Free energy of the Ising antiferromagnet in a field on a two-dimensional net with coordination 4 and 6

The infinite net has sites A, B, C and D in each cell (x,y). The bonds are A–A(0,1), A–B, A–C(1,0), A–C(1,−1), A–D(0,−1), B–C, B–D, B–D(0,−1), C–C(0,1), C–D, D–D(0,1) and their translates, where a bare letter means cell 0. Each site has a spin + or −, and δᵢⱼ is 1 for equal spins and 0 otherwise, while uᵢ is 1 for + and 0 for −. The Boltzmann weight has a factor (3/5)^δᵢⱼ for each bond and 4^uᵢ for each site. Up to a shift of the energy's zero, that is H = −ΣJσᵢσⱼ − hΣσᵢ with βJ = −0.255 and βh = 0.693. Z sums these weights on a box of N sites with free boundaries. Bound p = lim (ln Z)/N, which is −βf per site.

Bounds are rounded outwards (lower ones down, upper ones up). Gaps and percentages come from the printed numbers.

Give the states +, − independent probabilities (5/8, 3/8) on A and C; (5/7, 2/7) on B; (3/5, 2/5) on D. By Gibbs–Bogoliubov, p is at least any state's entropy plus its mean log weight, here 0.64860 + 1.47196 ln(3/5) + 0.64107 ln 4, so p ≥ 0.7853.

Order the sites by y, then x, then letter, and write the weight as a product of one factor W per site, which depends on that site and on a few earlier ones, its shield. Summing over the last site turns its W into a number R(shield), and so on backwards, so each site multiplies Z by between min R and max R. Moving a positive factor from some sites in one W to their translates in another leaves p unchanged, and can make R more even. Each site is numbered 0, and its shield 1, 2, … is the first k of its list, but always includes those before the semicolon, with which it interacts.
A: C(1,−1), D(0,−1), A(0,−1); D(1,−1), A(−1,0), C(0,−1), D(−1,0), C(2,−1), A(1,−1), D(2,−1)
B: A, D(0,−1); A(−1,0), C(0,−1), D(−1,0), C(1,−1), D(1,−1), C(−1,0), C(2,−1), D(−2,0)
C: B, A(−1,0), C(0,−1); D(−1,0), D(0,−1), A, C(−1,0), C(1,−1), D(1,−1), D(−2,0)
D: C, B, D(0,−1); A, C(1,−1), D(1,−1), D(−1,0), A(−1,0), C(2,−1), A(1,−1)

With nothing moved, only the sites that interact with site 0 matter.
A: W = (3/5)^(δ₀₁ + δ₀₂ + δ₀₃) · 4^u₀, so R(+++) = 108/125 + 1 = 233/125, R(++−) = R(+−+) = R(−++) = 36/25 + 3/5 = 51/25, R(+−−) = R(−+−) = R(−−+) = 12/5 + 9/25 = 69/25, R(−−−) = 4 + 27/125 = 527/125.
B: W = (3/5)^(δ₀₁ + δ₀₂) · 4^u₀, so R(++) = 36/25 + 1 = 61/25, R(+−) = R(−+) = 12/5 + 3/5 = 3, R(−−) = 4 + 9/25 = 109/25.
C: W = (3/5)^(δ₀₁ + δ₀₂ + δ₀₃) · 4^u₀, so R(+++) = 108/125 + 1 = 233/125, R(++−) = R(+−+) = R(−++) = 36/25 + 3/5 = 51/25, R(+−−) = R(−+−) = R(−−+) = 12/5 + 9/25 = 69/25, R(−−−) = 4 + 27/125 = 527/125.
D: W = (3/5)^(δ₀₁ + δ₀₂ + δ₀₃) · 4^u₀, so R(+++) = 108/125 + 1 = 233/125, R(++−) = R(+−+) = R(−++) = 36/25 + 3/5 = 51/25, R(+−−) = R(−+−) = R(−−+) = 12/5 + 9/25 = 69/25, R(−−−) = 4 + 27/125 = 527/125.
Hence 233/125 × 61/25 × 233/125 × 233/125 ≤ e^(4p) ≤ 527/125 × 109/25 × 527/125 × 527/125, and 0.690 ≤ p ≤ 1.448.

At k = 2, move factors from 1,2 of B to 0,2 of A; 3 of A to 0 of A; 1 of A to 0 of C; 1 of B to 0 of A; 2 of B to 0 of D; 3 of C to 0 of C; 1 of D to 0 of C and 3 of D to 0 of D.
A: W = (3/5)^(δ₀₁ + δ₀₂ + δ₀₃) · 4^u₀ · (10/9)^δ₀₂ · (4/5)^(u₀ − u₃) · (4/3)^(−u₀ + u₁), so R(+++) = 197/75, R(++−) = 52/25, R(+−+) = 574/225, R(+−−) = 184/75, R(−++) = 6/5 + 3/4 = 39/20, R(−+−) = 49/25, R(−−+) = 23/10, R(−−−) = 12/5 + 6/25 = 66/25.
B: W = (3/5)^(δ₀₁ + δ₀₂) · 4^u₀ · (9/10)^δ₁₂ · (4/3)^(u₁ + u₂), so R(++) = 288/125 + 8/5 = 488/125, R(+−) = R(−+) = 16/5 + 4/5 = 4, R(−−) = 18/5 + 81/250 = 981/250.
C: W = (3/5)^(δ₀₁ + δ₀₂ + δ₀₃) · 4^u₀ · (3/4)^(3u₀ − u₃), so R(+++) = 0.486 + 1.333 = 1.819, R(++−) = 0.608 + 0.600 = 1.208, R(+−+) = R(−++) = 0.810 + 0.800 = 1.610, R(+−−) = R(−+−) = 1.013 + 0.360 = 1.373, R(−−+) = 1.350 + 0.480 = 1.830, R(−−−) = 1.688 + 0.216 = 1.904.
D: W = (3/5)^(δ₀₁ + δ₀₂ + δ₀₃) · 4^u₀ · (3/4)^(u₀ − u₁) · (4/5)^(u₀ − u₃), so R(+++) = 949/375, R(++−) = 244/125, R(+−+) = 61/25, R(+−−) = 12/5, R(−++) = 183/100, R(−+−) = 36/25 + 9/25 = 9/5, R(−−+) = 9/4, R(−−−) = 12/5 + 27/125 = 327/125.
Hence, rounding outwards, 39/20 × 488/125 × 1.207 × 9/5 ≤ e^(4p) ≤ 66/25 × 4 × 1.904 × 327/125, and 0.701 ≤ p ≤ 0.991.

Next, arbitrary moved factors are optimized for each side separately, the lower one by a local search. The upper bound is then the Markov entropy decomposition, which replaces the entropy per site by that of a site given its shield. Gaps are relative to Δ = p − 0.6839, the gain over uniformly random states, which is 0.165 at the midpoint of the best bounds.
k | shield states | p ≥ | p ≤ | gap/Δ | time
2 | 28 | 0.816 | 0.877 | 37% | 0.2 s
3 | 32 | 0.819 | 0.877 | 35% | 0.2 s
4 | 64 | 0.834 | 0.866 | 19% | 0.3 s
5 | 128 | 0.8441 | 0.8537 | 5.8% | 0.4 s
6 | 256 | 0.8475 | 0.8512 | 2.2% | 0.6 s
7 | 512 | 0.8481 | 0.8507 | 1.6% | 1 s
8 | 1,024 | 0.84896 | 0.84963 | 0.41% | 4 s
9 | 2,048 | 0.84917 | 0.84941 | 0.15% | 14 s
10 | 4,096 | 0.84922 | 0.84937 | 0.091% | 48 s

The Bethe approximation, 0.8600, lies 6.4% of Δ above the best upper bound. At k = 7, the upper bound is 1.448 with nothing moved, 0.9765 with one-site factors, 0.8535 with pairs and 0.8507 with triples, as with all factors.

The local distribution that attains the k = 10 upper bound has, uncertified, ⟨δᵢⱼ⟩ = 0.446 and ⟨uᵢ⟩ = 0.631, against 0.535 and 0.641 in the product state. With the weight 4^(uᵢ) changed to w^(uᵢ), w = 80/21 gives p ≤ 0.81869 and w = 21/5 gives p ≤ 0.88026. As p is convex in ln w, with slope ⟨uᵢ⟩, chords to p ≥ 0.84922 prove 0.625 ≤ ⟨uᵢ⟩ ≤ 0.637, averaged over sites.